Band bottom of a hexagonal array of dots and antidots with plane group p3

A particle in the infinite continuum has H = −∇²/(4π²) + V. The cell is spanned by two unit vectors 120° apart. With centres in fractional coordinates, V = −3 in discs of radius 0.15 centred at (0, 0.2), (0.2, 0) and (0.8, 0.8); V = 3 in discs of radius 0.11 centred at (1/2, 0.45), (0.55, 0.05) and (0.95, 1/2); and V = 0 elsewhere. Bound its least energy E₀.

Bounds are rounded outwards (lower ones down, upper ones up), and each term in a sum's upper bound is rounded up. Percentage widths come from the printed numbers.

The discs fill f = 3×π×0.15²/(√3/2) ≈ 0.24486 and 3×π×0.11²/(√3/2) ≈ 0.1317 of the cell. So ⟨V⟩ ≈ −0.3395, its variance is σ² ≈ 3.274, and −3 ≤ E₀ ≤ −0.33. Wave vectors are listed in the reciprocal basis, so exp(2πi G·r) is periodic for integers G = (h, j), and |G|² = (4/3)[h² + hj + j²]. The ground state is periodic, and every wave but the constant has kinetic energy t = |G|² ≥ 4/3. Temple's bound fails, since 4/3 − 3 doesn't exceed ⟨V⟩. Capping all those t at 4/3 lowers H to 4/3 + V minus 4/3 times the projector on the constant. So E is a lower bound if 4/3 + V − E is positive, with harmonic mean at least 4/3. At E = −2.12 that mean is 1/(0.24486/(4/3 − 0.88) + 0.1317/(4/3 + 5.12) + 0.62344/(4/3 + 2.12)) ≈ 1.349.

The Fourier coefficients are V(G) = Σ V f F S, where F = 2J₁(x)/x at x = 2π|G| × radius, and S is the mean of exp(−2πi G·r) over the centres. Let w sum |V(G)|² over a set of equivalent G, so that by Parseval the w total σ². Off the constant, H ≥ t − 3, so by the Schur complement any E below −5/3 with Σ w/(t − 3 − E) ≤ ⟨V⟩ − E is a lower bound. Try E = −2.42, with F and w calculated from unrounded values:

G | count | t | x | F | S | w | w/(t − 0.58) ≤
(1, 0) | 6 | 4/3 | 1.09, 0.80 | 0.859, 0.922 | 0.539, −0.333 + 0.206i | 1.3136 | 1.744
(1, 1) | 6 | 4 | 1.88, 1.38 | 0.617, 0.779 | −0.064 − 0.438i, −0.270 + 0.196i | 0.4197 | 0.123
(2, 0) | 6 | 16/3 | 2.18, 1.60 | 0.514, 0.714 | −0.206, 0.873 | 0.6290 | 0.133
(1, 2) | 6 | 28/3 | 2.88, 2.11 | 0.266, 0.537 | −0.436 − 0.709i, −0.149 + 0.177i | 0.2030 | 0.024
(2, 1) | 6 | 28/3 | 2.88, 2.11 | 0.266, 0.537 | −0.436 − 0.709i, −0.391 − 0.569i | 0.00193 | 0.001
(3, 0) | 6 | 12 | 3.26, 2.39 | 0.144, 0.436 | −0.206, −0.333 + 0.539i | 0.0593 | 0.006
(2, 2) | 6 | 16 | 3.77, 2.76 | 0.013, 0.305 | −0.436 − 0.709i, 0.642 + 0.075i | 0.0415 | 0.003
(1, 3) | 6 | 52/3 | 3.92, 2.88 | −0.019, 0.266 | −0.064 − 0.438i, −0.224 + 0.484i | 0.0157 | 0.001
(3, 1) | 6 | 52/3 | 3.92, 2.88 | −0.019, 0.266 | −0.064 − 0.438i, 0.018 + 0.150i | 0.000585 | 0.001

The remaining 0.590, or 18% of σ², has t ≥ 64/3 and adds at most 0.029. The total, 2.065, is under ⟨V⟩ − E ≥ 2.080, so E₀ ≥ −2.42, which is worse than −2.12.

Now keep all waves below t = Λ, and write [g] for a function's matrix in them. Schur's bound subtracts ([V²] − [V]²)/(Λ − 3 − E) from [V]. Capping the kinetic energy at Λ replaces [V] by [1/(Λ + V − E)]⁻¹ − Λ + E, since a positive g is at least [1/g]⁻¹. Either way, E is a lower bound if t plus that matrix has no eigenvalue below E.

waves | Λ | Ritz (upper) | Schur | capped | width/(⟨V⟩ − E₀) | time
1 | 4/3 | −0.33 | −2.94 | −2.12 | 170% | 5 ms
7 | 4 | −1.20 | −1.92 | −1.66 | 44% | 5 ms
19 | 28/3 | −1.29 | −1.52 | −1.47 | 17% | 6 ms
73 | 28 | −1.383 | −1.411 | −1.410 | 2.6% | 19 ms
199 | 76 | −1.3922 | −1.3974 | −1.3973 | 0.48% | 0.1 s
595 | 676/3 | −1.39403 | −1.39492 | −1.39491 | 0.083% | 2.5 s

So −1.39491 ≤ E₀ ≤ −1.39403. From 73 waves on, the width falls about as Λ^−1.6. The Ritz state has kinetic energy 0.64, and 69% and 0.83% of its weight in the two sets of discs, which fill 24% and 13%.

Second-order perturbation theory has Σw/t ≈ 0.985 + 0.105 + 0.118 + 0.022 + 0.0002 + 0.005 + 0.003 + 0.001 + 3×10⁻⁵, plus at most 0.028. Its energy, in [−1.61, −1.57], is provably too low.

At other strengths:

V scaled by | ⟨V⟩ | capped, one wave | E₀ from 199 waves
−1 | 0.34 | −1.93 | [−0.514, −0.509]
0.25 | −0.08 | −0.25 | [−0.167, −0.166]
1 | −0.34 | −2.12 | [−1.3973, −1.3922]
4 | −1.36 | −11.02 | [−8.762, −8.714]